A spin-1 Coulomb problem with Weyl spin–orbit coupling, in a Zeeman field

In effective atomic units, H = ½p² + 0.4S·p − S_z − 1/r, with spin-1 matrices S. Enclose E, the lowest level with J_z = L_z + S_z = 1, in the 3D continuum.

Bounds are rounded outwards (lower ones down, upper ones up), and each ε up to which W ≥ 0 is proved is rounded down. Gaps and percentages come from the printed numbers.

Without the attraction, H₀ has the lowest band ½p² − √((0.4p_x)² + (0.4p_y)² + (0.4p_z − 1)²). At its minimum the spin lies along the field, and the energy is E₀ = −0.4²/2 − 1 = −1.08.

Absorbing the coupling into a matrix gauge field costs at most (0.16 + 0.16)/2, so the diamagnetic inequality gives E ≥ −0.5 − 0.16 − 1 = −1.66. Giving 0.355p² to the attraction puts its lowest level in this sector, n = 1, at −0.5/0.71. Then the band of H₀ − 0.355p² starts at −0.4²/0.58 − 1 = −37/29. Together, E ≥ −1.9801. From above, the trial function e^(−λr) with nℓ, m, spin = 1s, 0, +1 has ⟨H⟩ = 0.5λ² − λ − 1, and λ = 1 gives E ≤ −1.5.

To prove E ≥ ε, show that H − ε has no negative eigenvalue. For a share t of the kinetic energy, write H − ε = [t(p² + λ²)/2 − 1/r] + W. The bracket is diagonal in the Sturmians, which are Coulomb functions with the common exponent λ and ⟨1/r⟩ = 1, here times i^ℓ. Its entries are tλn − 1, with n = radial nodes + ℓ + 1, so only the first few are negative. If W ≥ 0, then W ≥ WP(PWP)⁻¹PW for any projector P (Aronszajn), and with P on a few Sturmians that leaves a finite matrix. For one function φ, with w = ⟨s, Wφ⟩ on each Sturmian s, the determinant changes sign, so that one negative eigenvalue is lifted, if ⟨φ, Wφ⟩ + Σw²/(tλn − 1) < 0. Sturmians left out of a table have w = 0.

Take t = 0.64, λ = 1.2 and ε = −1.687. Then the band of H₀ − 0.32p² starts at −0.4²/0.72 − 1 = −11/9. That is at least ε + tλ²/2 = −1.2262, so W ≥ 0. For the single Sturmian φ with nℓ, m, spin = 1s, 0, +1,
  Wφ = [0.432/r + 0.967 + 0.4S·p − S_z]φ.
The table has each operator's element between s and φ at λ = 1. By scaling, w is their sum with the weights 0.967/1.2 ≈ 0.80583, 0.4 and −1/1.2 ≈ −0.83333, plus 0.432 for s = φ.
s (nℓ, m, spin) | overlap | S·p | S_z | w | tλn − 1 | w²/(tλn − 1)
1s, 0, +1 | 1 | 0 | 1 | 0.40450 | −0.232 | −0.70526
2s, 0, +1 | −√2/2 | 0 | −√2/2 | 0.019445 | 0.536 | 7.05e-4
2p, 1, 0 | 0 | −√2/2 | 0 | −0.28284 | 0.536 | 0.14925
2p, 0, +1 | 0 | √2/2 | 0 | 0.28284 | 0.536 | 0.14925
The last column and ⟨φ, Wφ⟩ = 0.40450 add up to −0.0016 < 0. That lifts the bracket's only negative entry, so E ≥ −1.687.

A mixture φ = Σ c·s does better, at t = 0.52, λ = 1.3 and ε = −1.619. Then the band of H₀ − 0.26p² starts at −0.4²/0.96 − 1 = −7/6. That covers ε + tλ²/2 = −1.1796. With ⟨X⟩ for ⟨s, Xφ⟩ at λ = 1.3,
  w = ⟨s, Wφ⟩ = 0.624·n·c + 0.774⟨1⟩ + 0.4⟨S·p⟩ − ⟨S_z⟩.
s (nℓ, m, spin) | c | ⟨1⟩ | ⟨S·p⟩ | ⟨S_z⟩ | w | tλn − 1 | w²/(tλn − 1)
1s, 0, +1 | 10 | 8.236 | −2.121 | 8.236 | 3.530 | −0.324 | −38.46
2s, 0, +1 | −1 | −6.978 | 0 | −6.978 | 0.3290 | 0.352 | 0.31
2p, 1, 0 | 1 | 1.5385 | −7.0711 | 0 | −0.3896 | 0.352 | 0.4312
2p, 0, +1 | −2 | −3.077 | 7.071 | −3.077 | 1.028 | 0.352 | 3.002
3s, 0, +1 | 0 | 0.94211 | 1.2247 | 0.94211 | 0.2770 | 1.028 | 0.075
3p, 1, 0 | 0 | −0.7692 | 1.000 | 0 | −0.1954 | 1.028 | 0.037
3p, 0, +1 | 0 | 1.538 | −1.000 | 1.538 | −0.7476 | 1.028 | 0.5437
3d, 2, −1 | 0 | 0 | −1.414 | 0 | −0.5656 | 1.028 | 0.31
3d, 1, 0 | 0 | 0 | 2.000 | 0 | 0.8000 | 1.028 | 0.6226
3d, 0, +1 | 0 | 0 | −1.732 | 0 | −0.6928 | 1.028 | 0.4669
Here Σ cw = 32.53 and the last column sums to −32.66. Their total is negative, so E ≥ −1.619.

Now P takes all Sturmians with n ≤ N. The upper bound is Rayleigh–Ritz's in the same shells, with its own λ, and both are checked in interval arithmetic.
N | functions | λ | t | lower | upper | gap/binding | seconds, given λ
1 | 1 | 1.2 | 0.64 | −1.687 | −1.50 | 0.35 | 0.009
2 | 4 | 1.2 | 0.58 | −1.6170 | −1.5987 | 0.035 | 0.009
3 | 10 | 1.2 | 0.58 | −1.60820 | −1.60719 | 0.0019 | 0.009
5 | 31 | 1.2 | 0.57 | −1.6076970 | −1.6076935 | 6.6e-6 | 0.01
7 | 64 | 1.2 | 0.57 | −1.607695121 | −1.607695103 | 3.4e-8 | 0.01
The binding energy obeys 0.527695103 ≤ E₀ − E ≤ 0.527695121, and relative gaps use its lower end. The earlier lower bounds fall short of the best upper one by 9.9% (diamagnetic inequality), 71% (shared kinetic energy), 15% (one-function projection) and 2.1% (mixture).

Perturbation theory from −1/2 adds −1 at first order, and −0.16 (ℓ = 1) at second order. Its total, −1.6600, is below the best lower bound by 9.9% of the binding energy.

At N = 3 and λ = 1.2, a small t leaves more Sturmians with tλn < 1, and a large t makes W ≥ 0 fail sooner:
t | 1/(tλ) | W ≥ 0 is proved up to ε = | lower
0.06 | 13.9 | −1.1284 | none found
0.1 | 8.33 | −1.1609 | none found
0.3 | 2.78 | −1.3303 | −1.6120
0.58 | 1.44 | −1.6081 | −1.60820
0.79 | 1.05 | −1.9498 | −1.950

The best Ritz function's moments (uncertified), with the first trial's in brackets, are ⟨1/r⟩ ≈ 1.03 (1.00), ⟨r⟩ ≈ 1.44 (1.50), ⟨S·p⟩ ≈ −0.534 (0) and ⟨S_z⟩ ≈ 0.984 (1.00). The weights of ℓ = 0, 1 and 2 are 0.8592, 0.1337 and 0.0069, with the rest at higher ℓ.

Varying the Zeeman field:
Zeeman field | E₀ | binding at least | at most
0 | −0.08 | 0.56964 | 0.56965
0.5 | −0.58 | 0.53909 | 0.53910
1 | −1.08 | 0.52769 | 0.52770
2 | −2.08 | 0.51771 | 0.51773
4 | −4.08 | 0.51042 | 0.51045

The sector's lowest level of H + gS_z is concave in g, and its slope is the mean ⟨S_z⟩. So the chords between lower bounds at ±g and E ≤ −1.607695103 enclose that mean.
g | lower at g | lower at −g | mean ≥ | ≤
0.3 | −1.313515406 | −1.903652522 | 0.9805 | 0.9866
0.03 | −1.578180559 | −1.637226846 | 0.98381 | 0.98440
0.003 | −1.604742877 | −1.610647537 | 0.984075 | 0.984145